The Jordan–Wigner solution of a cluster–Ising model in a field on a pentagon

Each site has a spin ½ with Pauli matrices X, Y, Z, and a string is a product of these. Enclose the lowest eigenvalue E₀ of
  (a) H = −X₁Z₂X₃ − X₂Z₃X₄ − X₃Z₄X₅ − X₁X₄Z₅ − Z₁X₂X₅ − X₁X₂ − X₂X₃ − X₃X₄ − X₄X₅ − X₁X₅ − 2Z₁ − 2Z₂ − 2Z₃ − 2Z₄ − 2Z₅
  (b) H = X₁Z₂X₃ + X₂Z₃X₄ + X₃Z₄X₅ + X₁X₄Z₅ + Z₁X₂X₅ − X₁X₂ − X₂X₃ − X₃X₄ − X₄X₅ − X₁X₅ − Z₁ − Z₂ − Z₃ − Z₄ − Z₅
  (c) H = −X₁Z₂X₃ − X₂Z₃X₄ − X₃Z₄X₅ − X₁X₄Z₅ − Z₁X₂X₅ + X₁X₂ + X₂X₃ + X₃X₄ + X₄X₅ + X₁X₅ − 2Z₁ − 2Z₂ − 2Z₃ − 2Z₄ − 2Z₅

Bounds, including intermediate ones, are rounded outwards (lower ones down, upper ones up). Percentages come from the rounded numbers as printed.

(a) Let aⱼ = Z₁⋯Zⱼ₋₁Xⱼ and bⱼ = Z₁⋯Zⱼ₋₁Yⱼ, which all anticommute and square to 1. The parity Π = Z₁Z₂Z₃Z₄Z₅ commutes with H. Then X₁Z₂X₃ = ia₃b₁, X₂Z₃X₄ = ia₄b₂, X₃Z₄X₅ = ia₅b₃, X₁X₄Z₅ = −ia₁b₄Π, Z₁X₂X₅ = −ia₂b₅Π, X₁X₂ = ia₂b₁, X₂X₃ = ia₃b₂, X₃X₄ = ia₄b₃, X₄X₅ = ia₅b₄, X₁X₅ = −ia₁b₅Π, Z₁ = −ia₁b₁, Z₂ = −ia₂b₂, Z₃ = −ia₃b₃, Z₄ = −ia₄b₄, Z₅ = −ia₅b₅. So H = Σ Mⱼₖ iaⱼbₖ in each sector. Rotating the a's and the b's separately makes M diagonal, so the levels are Σ ±ε over its singular values ε. The level −Σε has Π = sign det M, and each change of a sign flips Π.

For Π = 1, M = [[2, 0, 0, 1, 1], [−1, 2, 0, 0, 1], [−1, −1, 2, 0, 0], [0, −1, −1, 2, 0], [0, 0, −1, −1, 2]] and MMᵀ = [[6, −1, −2, 2, 1], [−1, 6, −1, −2, 2], [−2, −1, 6, −1, −2], [2, −2, −1, 6, −1], [1, 2, −2, −1, 6]], with characteristic polynomial x⁵ − 30x⁴ + 335x³ − 1730x² + 4185x − 3844 = (x − 4)(x² − 13x + 31)². Its roots x = ε² give
  ε² = 4, so ε = 2
  ε² = 13/2 − 3√5/2, so 1.773 < ε < 1.774, twice
  ε² = 13/2 + 3√5/2, so 3.139 < ε < 3.14, twice
As det M = 62, no mode need be excited. The lowest level is at least −1.774 − 1.774 − 2 − 3.14 − 3.14 = −11.828 and at most −11.824.

For Π = −1, M = [[2, 0, 0, −1, −1], [−1, 2, 0, 0, −1], [−1, −1, 2, 0, 0], [0, −1, −1, 2, 0], [0, 0, −1, −1, 2]] and MMᵀ = [[6, −1, −2, −2, −1], [−1, 6, −1, −2, −2], [−2, −1, 6, −1, −2], [−2, −2, −1, 6, −1], [−1, −2, −2, −1, 6]], with characteristic polynomial x⁵ − 30x⁴ + 335x³ − 1650x² + 3025x = x(x² − 15x + 55)². Its roots x = ε² give
  ε² = 0, so ε = 0
  ε² = 15/2 − √5/2, so 2.526 < ε < 2.527, twice
  ε² = 15/2 + √5/2, so 2.935 < ε < 2.936, twice
As det M = 0, a zero mode fixes the parity at no cost. The lowest level is at least −2.527 − 2.527 − 2.936 − 2.936 = −10.926 and at most −10.922.

So −11.828 ≤ E₀ ≤ −11.824, and the ground state has Π = 1. The term-by-term bound, −20, is 69% deeper than this lower bound.

(b) For Π = 1, M = [[1, 0, 0, −1, 1], [−1, 1, 0, 0, −1], [1, −1, 1, 0, 0], [0, 1, −1, 1, 0], [0, 0, 1, −1, 1]] and MMᵀ = [[3, −2, 1, −1, 2], [−2, 3, −2, 1, −1], [1, −2, 3, −2, 1], [−1, 1, −2, 3, −2], [2, −1, 1, −2, 3]], with characteristic polynomial x⁵ − 15x⁴ + 65x³ − 105x² + 55x − 9 = (x − 9)(x² − 3x + 1)². Its roots x = ε² give
  ε² = 9, so ε = 3
  ε² = 3/2 − √5/2, so 0.618 < ε < 0.619, twice
  ε² = 3/2 + √5/2, so 1.618 < ε < 1.619, twice
As det M = 3, no mode need be excited. The lowest level is at least −0.619 − 0.619 − 1.619 − 1.619 − 3 = −7.476 and at most −7.472.

For Π = −1, M = [[1, 0, 0, 1, −1], [−1, 1, 0, 0, 1], [1, −1, 1, 0, 0], [0, 1, −1, 1, 0], [0, 0, 1, −1, 1]] and MMᵀ = [[3, −2, 1, 1, −2], [−2, 3, −2, 1, 1], [1, −2, 3, −2, 1], [1, 1, −2, 3, −2], [−2, 1, 1, −2, 3]], with characteristic polynomial x⁵ − 15x⁴ + 65x³ − 65x² + 15x − 1 = (x − 1)(x² − 7x + 1)². Its roots x = ε² give
  ε² = 1, so ε = 1
  ε² = 7/2 − 3√5/2, so 0.381 < ε < 0.382, twice
  ε² = 7/2 + 3√5/2, so 2.618 < ε < 2.619, twice
As det M = 1, the lowest mode must be excited. The lowest level is at least −0.382 − 1 − 2.619 − 2.619 + 0.381 = −6.239 and at most −6.235.

So −7.476 ≤ E₀ ≤ −7.472, and the ground state has Π = 1. The term-by-term bound, −15, is 101% deeper than this lower bound.

(c) For Π = 1, M = [[2, 0, 0, 1, −1], [1, 2, 0, 0, 1], [−1, 1, 2, 0, 0], [0, −1, 1, 2, 0], [0, 0, −1, 1, 2]] and MMᵀ = [[6, 1, −2, 2, −1], [1, 6, 1, −2, 2], [−2, 1, 6, 1, −2], [2, −2, 1, 6, 1], [−1, 2, −2, 1, 6]], with characteristic polynomial x⁵ − 30x⁴ + 335x³ − 1650x² + 3025x = x(x² − 15x + 55)². Its roots x = ε² give
  ε² = 0, so ε = 0
  ε² = 15/2 − √5/2, so 2.526 < ε < 2.527, twice
  ε² = 15/2 + √5/2, so 2.935 < ε < 2.936, twice
As det M = 0, a zero mode fixes the parity at no cost. The lowest level is at least −2.527 − 2.527 − 2.936 − 2.936 = −10.926 and at most −10.922.

For Π = −1, M = [[2, 0, 0, −1, 1], [1, 2, 0, 0, −1], [−1, 1, 2, 0, 0], [0, −1, 1, 2, 0], [0, 0, −1, 1, 2]] and MMᵀ = [[6, 1, −2, −2, 1], [1, 6, 1, −2, −2], [−2, 1, 6, 1, −2], [−2, −2, 1, 6, 1], [1, −2, −2, 1, 6]], with characteristic polynomial x⁵ − 30x⁴ + 335x³ − 1730x² + 4185x − 3844 = (x − 4)(x² − 13x + 31)². Its roots x = ε² give
  ε² = 4, so ε = 2
  ε² = 13/2 − 3√5/2, so 1.773 < ε < 1.774, twice
  ε² = 13/2 + 3√5/2, so 3.139 < ε < 3.14, twice
As det M = 62, the lowest mode must be excited. The lowest level is at least −1.774 − 2 − 3.14 − 3.14 + 1.773 = −8.281 and at most −8.277.

So −10.926 ≤ E₀ ≤ −10.922, and the ground state has Π = 1. The term-by-term bound, −20, is 83% deeper than this lower bound.